²⁵O in the d5/2–s1/2–d3/2 shell model with a Gaussian force, spin 1/2

²⁵O is modelled as nine neutrons outside an inert ¹⁶O core, in the finite basis of the orbits 0d5/2, 1s1/2 and 0d3/2 at ε = 0, 0.9 and 5.1 MeV. They interact only through the force v exp(−r₁₂²/(0.6 b)²), for oscillator orbitals of length b, with v = −60 MeV in spin singlets and 12 MeV in triplets. Bound E, the lowest of the 5 levels with spin I = 1/2.

Bounds are rounded outwards (lower ones down, upper ones up). Gaps come from the printed numbers, and each set of other percentages is rounded to sum to 100%, counting any unlisted rest.

Diagonal elements of the interaction V, in MeV:
d5/2–d5/2, J = 0, 2, 4: −1.99, −0.47, −0.23
d5/2–s1/2, J = 2, 3: −0.68, 0.09
d5/2–d3/2, J = 1…4: 0.15, −0.18, 0.06, −1.08
s1/2–s1/2, J = 0: −1.68
s1/2–d3/2, J = 1, 2: 0.09, −0.43
d3/2–d3/2, J = 0, 2: −1.27, −0.27
Between J = 0 pairs in d5/2, s1/2, d3/2, V ≈ [−1.99, −0.66, −1.75; −0.66, −1.68, −0.54; −1.75, −0.54, −1.27].

Average over all determinants of (d5/2)⁶ (s1/2)² (d3/2)¹. Pair counts times means of the unrounded V are 15·(−0.4263) for d5/2–d5/2, 12·(−0.2342) for d5/2–s1/2, 6·(−0.4065) for d5/2–d3/2, 1·(−1.6831) for s1/2–s1/2 and 2·(−0.2342) for s1/2–d3/2. With Σε = 6.9, this centroid, taken without regard to spin, is −6.90.

H is the sum over 36 pairs of V + (ε₁ + ε₂)/8, whose lowest eigenvalues are at least −3.380 (J = 0), −1.576 (J = 2), −1.093 (J = 0) and −0.912 (J = 4). So E ≥ 36·(−3.380) ≥ −121.68. By Sasaki's bound one pair state holds at most (9 − 1)/2 = 4 pairs, so filling the multiplets gives E ≥ 4·(−3.380) + 20·(−1.576) + 4·(−1.093) + 8·(−0.912) ≥ −56.71.

Minimizing ⟨H⟩ over two-body density matrices that obey necessary conditions gives a lower bound. Coupled to good angular momentum, the matrix has 30 entries, with ⟨I²⟩ = 3/4. D, Q and G require ⟨O†O⟩ ≥ 0 for O = aa, a†a† and a†a, and T1 and T2 require ⟨O†O + OO†⟩ ≥ 0 for a†a†a† and a†a†a, in blocks labelled by the rank of O. Where a row's optimum clearly violates a block not yet imposed, one is named.
conditions | blocks, largest size | E ≥ | gap | violated eigenvalue | time
D | 5, 5 | −74.31 | 1871% | G(1): −9.5 | 10 ms
DQ | 10, 5 | −8.72 | 131% | G(1): −0.35 | 20 ms
DG | 11, 8 | −8.40 | 123% | Q(0): −0.16 | 40 ms
DQG | 16, 8 | −7.66 | 103% | T1(3/2): −0.045 | 50 ms
+T1 | 22, 10 | −7.35 | 95% | T2(5/2): −0.015 | 70 ms
+T2 | 29, 32 | −7.19 | 91% | – | 0.1 s
From above, diagonalization (37 states, 20 ms) gives −3.77. So −7.19 ≤ E ≤ −3.77 MeV, with the lower bound from the +T2 row, whose own certificate isn't printed. Gaps to that upper bound are shares of 3.77 MeV, the depth of V's lowest eigenvalue.

In the trial state, the DQG certificate's squares make up its gap of 3.89 MeV (G 48%, Q 46%, D 6%). Of its 6 G blocks, these matter most. Listed, from unrounded values, are the lowest eigenvalue at the DQ optimum, the MeV lost if the block is dropped, its squares' value in the trial state, and the main transitions in its leading square.
block | eigenvalue | loss | value | transitions
(1) | −0.35 | 0.44 | 0.87 | 49% d5/2→d5/2, 36% d3/2→d5/2, 10% s1/2→s1/2
(3) | −0.32 | 0.054 | 0.12 | 95% d5/2→d5/2
(2) | −0.17 | 0.037 | 0.87 | 34% s1/2→d5/2, 26% d3/2→d5/2, 24% d5/2→s1/2

The orbits' occupations (uncertified), and the number of pairs in the fullest J = 0 state:
optimum | d5/2 | s1/2 | d3/2 | pairs
DQ | 5.24 | 1.76 | 2.00 | 2.51
DQG | 5.81 | 1.91 | 1.28 | 1.22
+T1 | 5.71 | 1.90 | 1.39 | 1.26
+T2 | 5.68 | 1.89 | 1.43 | 1.30
diagonalization | 5.90 | 1.03 | 2.07 | 1.13

With ⟨H⟩ ≤ −3.77 added, the last rung proves that the lowest state has, on average, 4.64 to 5.99 nucleons in d5/2, 0.86 to 2.00 in s1/2 and 1.34 to 2.56 in d3/2.